Counting the levels of the Hellmann pseudopotential

In the continuum in three dimensions, H = −½∇² + V(r) in atomic units, with V(r) = −1/r + 0.5e^(−2r)/r. For E = −0.0053, −0.009 and −0.021, limit the number N(ℓ) of levels below E with angular momentum ℓ, and the total Σ(2ℓ + 1)N(ℓ).

Limits and their constants are rounded outwards to the digits shown (lower ones down, upper ones up), before being turned into whole counts. The tables' limits and the percentages come from the printed numbers.

In t = ln r, N(ℓ) counts the levels of −d²/dt² − q below −λ², where λ = ℓ + ½ and q = r²(E − V)/0.5. At E = −0.0053, q = r(2 − 0.0106r − e^(−2r)), which peaks at r ≈ 94 and vanishes at 189. As q ≤ 94.34 ≤ 10.5², only ℓ ≤ 9 can count (Hardy). Each nodal interval needs its own share of ∫q₊^p dt, where q₊ = max(q, 0) (Bargmann for p = 1, otherwise Glaser–Martin–Grosse–Thirring):
∫q₊ dt ≈ 188.18, times 1/2, gives N ≤ 94.09/λ
∫q₊² dt ≈ 11866, times 3/16, gives N ≤ 2225/λ³
∫q₊⁴ dt ≈ 7.2420×10⁷, times 945/8192, gives N ≤ 8355000/λ⁷
∫√q₊ dt ≈ 30.020, times 2/π, gives N ≤ 19.12, as V is monotonic (Calogero–Cohn)
Solvable wells in t, with y ∝ r^b, give both limits. Morse's c + A(2y − y²) has ⌈(√A − √(λ² − c))/|b| − ½⌉ levels. A negative count means none. Interval arithmetic proves:
(a) Aimed at ℓ = 0, y = r/94 allows q ≥ −0.19 + 94(2y − y²), so N ≥ ⌈9.195 − √(λ² + 0.19)⌉.
(b) Aimed at ℓ = 6, y = r/94 allows q ≤ 3.39 + 91(2y − y²), so N ≤ ⌈9.040 − √(λ² − 3.39)⌉ for λ² > 3.39.
(c) Aimed at ℓ = 0, y = r/100 allows q ≤ 100(2y − y²), so N ≤ ⌈9.500 − λ⌉.
The table has the three integral limits that depend on λ, which are to be rounded down, and the lettered ones, which are to be rounded up. Then come the range that all the limits prove, Calogero and Cohn's included, and the true N from a validated node count.
ℓ | p=1 | p=2 | p=4 | (a) | (b) | (c) | proved | N
0 | 188.2 | 17800 | 1070000000 | 8.53 | none | 9.00 | 9 | 9
1 | 62.8 | 660 | 489000 | 7.63 | none | 8.00 | 8 | 8
2 | 37.7 | 143 | 13700 | 6.65 | 7.35 | 7.00 | 7 | 7
3 | 26.9 | 51.9 | 1300 | 5.66 | 6.07 | 6.00 | 6 | 6
4 | 20.91 | 24.5 | 224 | 4.67 | 4.94 | 5.00 | 5 | 5
5 | 17.2 | 13.4 | 54.9 | 3.67 | 3.86 | 4.00 | 4 | 4
6 | 14.5 | 8.11 | 17.1 | 2.68 | 2.81 | 3.00 | 3 | 3
7 | 12.6 | 5.28 | 6.26 | 1.68 | 1.77 | 2.00 | 2 | 2
8 | 11.1 | 3.63 | 2.61 | 0.68 | 0.75 | 1.00 | 1 | 1
9 | 9.91 | 2.60 | 1.20 | −0.32 | −0.27 | 0.00 | 0 | 0
The total is exactly 9 + 24 + 35 + 42 + 45 + 44 + 39 + 30 + 17 = 285. For ℓ ≤ 9, Bargmann alone allows 1828, and all the integrals 850. Numerically, as λ rises from ½, N drops at λ ≈ 1.18, 2.21, 3.21, 4.21, 5.21, 6.21, 7.21, 8.21 and 9.21. These have Σλ ≈ 46.86 and Σλ³ ≈ 2210, which are 50% and 99% of their Lieb–Thirring limits, 94.09 and 2225.

At E = −0.009, q = r(2 − 0.018r − e^(−2r)), which peaks at r ≈ 56 and vanishes at 111. As q ≤ 55.56 ≤ 7.5², only ℓ ≤ 6 can count. The integrals are about 110.61, 4114.3, 8709500 and 22.922, so N ≤ 55.31/λ, 771.5/λ³, 1005000/λ⁷ and 14.60.
(a) Aimed at ℓ = 4, y = r/56 allows q ≥ −1.82 + 57(2y − y²), so N ≥ ⌈7.049 − √(λ² + 1.82)⌉.
(b) Aimed at ℓ = 0, y = r/51 allows q ≥ −0.19 + 51(2y − y²), so N ≥ ⌈6.641 − √(λ² + 0.19)⌉.
(c) Aimed at ℓ = 4, y = r/56 allows q ≤ 0.7 + 55(2y − y²), so N ≤ ⌈6.917 − √(λ² − 0.7)⌉ for λ² > 0.7.
(d) Aimed at ℓ = 0, y = r/60 allows q ≤ 61(2y − y²), so N ≤ ⌈7.311 − λ⌉.
ℓ | p=1 | p=2 | p=4 | (a) | (b) | (c) | (d) | proved | N
0 | 110.7 | 6180 | 129000000 | 5.61 | 5.97 | none | 6.82 | 6–7 | 7
1 | 36.9 | 229 | 58900 | 5.03 | 5.07 | 5.68 | 5.82 | 6 | 6
2 | 22.2 | 49.4 | 1650 | 4.20 | 4.10 | 4.57 | 4.82 | 5 | 5
3 | 15.9 | 17.995 | 157 | 3.29 | 3.11 | 3.52 | 3.82 | 4 | 4
4 | 12.3 | 8.47 | 26.9 | 2.35 | 2.11 | 2.50 | 2.82 | 3 | 3
5 | 10.1 | 4.64 | 6.61 | 1.38 | 1.12 | 1.49 | 1.82 | 2 | 2
6 | 8.51 | 2.81 | 2.06 | 0.41 | 0.12 | 0.48 | 0.82 | 1 | 1
The total, 140, is bracketed by 6 + 18 + 25 + 28 + 27 + 22 + 13 = 139 and 7 + 18 + 25 + 28 + 27 + 22 + 13 = 140.

At E = −0.021, q = r(2 − 0.042r − e^(−2r)), which peaks at r ≈ 24 and vanishes at 47.6. As q ≤ 23.81 ≤ 5.5², only ℓ ≤ 4 can count. The integrals are about 47.119, 754.94, 293810 and 14.835, so N ≤ 23.56/λ, 141.6/λ³, 33900/λ⁷ and 9.45.
(a) Aimed at ℓ = 3, y = r/24 allows q ≥ −1.24 + 25(2y − y²), so N ≥ ⌈4.500 − √(λ² + 1.24)⌉.
(b) Aimed at ℓ = 0, y = r/22 allows q ≥ −0.19 + 22(2y − y²), so N ≥ ⌈4.190 − √(λ² + 0.19)⌉.
(c) Aimed at ℓ = 0, y = r/24 allows q ≤ 24(2y − y²), so N ≤ ⌈4.399 − λ⌉.
ℓ | p=1 | p=2 | p=4 | (a) | (b) | (c) | proved | N
0 | 47.2 | 1140 | 4340000 | 3.27 | 3.52 | 3.90 | 4 | 4
1 | 15.8 | 41.96 | 1990 | 2.63 | 2.62 | 2.90 | 3 | 3
2 | 9.43 | 9.07 | 55.6 | 1.76 | 1.65 | 1.90 | 2 | 2
3 | 6.74 | 3.31 | 5.27 | 0.82 | 0.66 | 0.90 | 1 | 1
4 | 5.24 | 1.56 | 0.91 | −0.14 | −0.34 | −0.10 | 0 | 0
The total is exactly 4 + 9 + 10 + 7 = 30.